Do 4pσ and 4dσ cross in LiH³⁺?

An electron in ℝ³ has H = −½Δ − 3/r_A − 1/r_B in atomic units, with A and B fixed R apart. In ξ = (r_A+r_B)/R and η = (r_B−r_A)/R, the level 4pσ has axial angular momentum m = 0, 2 nodes in ξ and one node in η, and 4dσ has m = 0, one node in ξ and 2 nodes in η (the names are those of the united atom). Are their energies E(R) ever equal?

Bounds are rounded outwards (lower ones down, upper ones up). The column "apart by at least" and the percentage come from the printed bounds.

4pσ starts from charge 4's 4p as −1/2 − (1/10)R². 3sσ and 4pσ never cross, so at large R they end at −1/2 (n = 3 on A) and −9/32 (n = 4 on A), 4pσ with parabolic numbers n₁ = 2, n₂ = 1. There it is about −9/32 − 1/R + 2/R².
4dσ starts from charge 4's 4d as −1/2 − (1/70)R². 2sσ, 3pσ and 4dσ never cross, so at large R they end at −9/8 (n = 2 on A), −1/2 (n = 3 on A) and −9/32 (n = 4 on A), 4dσ with parabolic numbers n₁ = 1, n₂ = 2. There it is about −9/32 − 1/R − 2/R².
These series put 4pσ lower at small R and 4dσ lower at large R.

With E = −2p²/R², 2r_Ar_B(H−E) is the sum of X = −∂(ξ²−1)∂ + p²(ξ²−1) − 4Rξ on ξ > 1 and Y = −∂(1−η²)∂ + p²(1−η²) − 2Rη on |η| < 1. 4pσ pairs X's third eigenvalue α with Y's second β, and 4dσ the second with the third. As α + β grows with p and vanishes at the level, a level is above a trial energy exactly when its α + β > 0 there. On Laguerre and Legendre series, X and Y are diagonal plus a sum of squares. Dropping the squares beyond a cut gives exact floors under α and β, and zeroing the coefficients beyond it gives ceilings.
At R = 1 and p = 0.51, 4pσ has α ≤ −2.48 and β ≤ 2.42, so α + β ≤ −0.06; 4dσ has α ≥ −6.18 and β ≥ 6.21, so α + β ≥ 0.03. So 4pσ < −2(0.51/1)² < 4dσ.
At R = 1.5 and p = 0.77, 4pσ has α ≥ −2.5 and β ≥ 2.8, so α + β ≥ 0.3; 4dσ has α ≤ −6.7 and β ≤ 6.5, so α + β ≤ −0.2. So 4dσ < −2(0.77/1.5)² < 4pσ.
Hence they cross between 1 and 1.5. At 1.5, cuts at N Laguerre and L Legendre terms give:
N | L | 4dσ | 4pσ | apart by at least | time
4 | 4 | [−0.564, −0.542] | [−0.544, −0.509] | overlap | 5 ms
5 | 6 | [−0.5434, −0.5433] | [−0.5094, −0.5093] | 0.0339 | 5 ms

Bisecting [1, 1.5], with cuts that enclose each level to 1/30 of their difference before rounding:
R | 4pσ | 4dσ | lower | N, L (each the larger of the two levels')
1.2 | [−0.5202, −0.5201] | [−0.5267, −0.5265] | 4dσ | 6, 6
1.1 | [−0.5231, −0.5230] | [−0.5219, −0.5217] | 4pσ | 6, 6
1.15 | [−0.5217, −0.5216] | [−0.5242, −0.5241] | 4dσ | 6, 6
1.12 | [−0.52251, −0.52250] | [−0.52273, −0.52272] | 4dσ | 6, 6
1.11 | [−0.52279, −0.52276] | [−0.52227, −0.52225] | 4pσ | 6, 6
1.115 | [−0.52264, −0.52263] | [−0.52250, −0.52249] | 4pσ | 6, 6
1.118 | [−0.522559, −0.522557] | [−0.522632, −0.522629] | 4dσ | 6, 7
A crossing lies in [1.115, 1.118], a range of 0.27%. The product RE falls as R grows, by the virial theorem, so the energy there is between 1.118×(−0.52256)/1.115 ≥ −0.5240 and 1.115×(−0.52263)/1.118 ≤ −0.5212, using long cuts for 4pσ's floor at 1.118 and its ceiling at 1.115.

There, uncertified, 4pσ has kinetic energy 0.493, ⟨ξ⟩ = 3.43 and ⟨η⟩ = −0.23 in its eigenfunctions of X and Y, and 4dσ has 0.575, 4.03 and −0.11, so the slopes differ by 0.082/1.12 ≈ 0.073. Both have m = 0, yet the non-crossing rule fails, because α is a further conserved quantity: about −2.51 for 4pσ and −6.27 for 4dσ.

Since RE falls, on a stretch [x, y] the difference 4pσ − 4dσ is at least (y × 4pσ's floor at y − x × 4dσ's ceiling at x)/y:
on [2.45, 3], (2.45×0.58 − 3×0.46)/3 ≥ 0.0136;
on [2.1, 2.45], (2.1×0.57 − 2.45×0.48)/2.45 ≥ 0.00857;
on [1.88, 2.1], (1.88×0.564 − 2.1×0.486)/2.1 ≥ 0.0189;
on [1.72, 1.88], (1.72×0.556 − 1.88×0.495)/1.88 ≥ 0.0136;
on [1.61, 1.72], (1.61×0.549 − 1.72×0.501)/1.72 ≥ 0.0128;
on [1.521, 1.61], (1.521×0.544 − 1.61×0.505)/1.61 ≥ 0.00892;
on [1.5, 1.521], (1.5×0.543 − 1.521×0.509)/1.521 ≥ 0.0265.
That excludes a crossing from 1.5 to 3.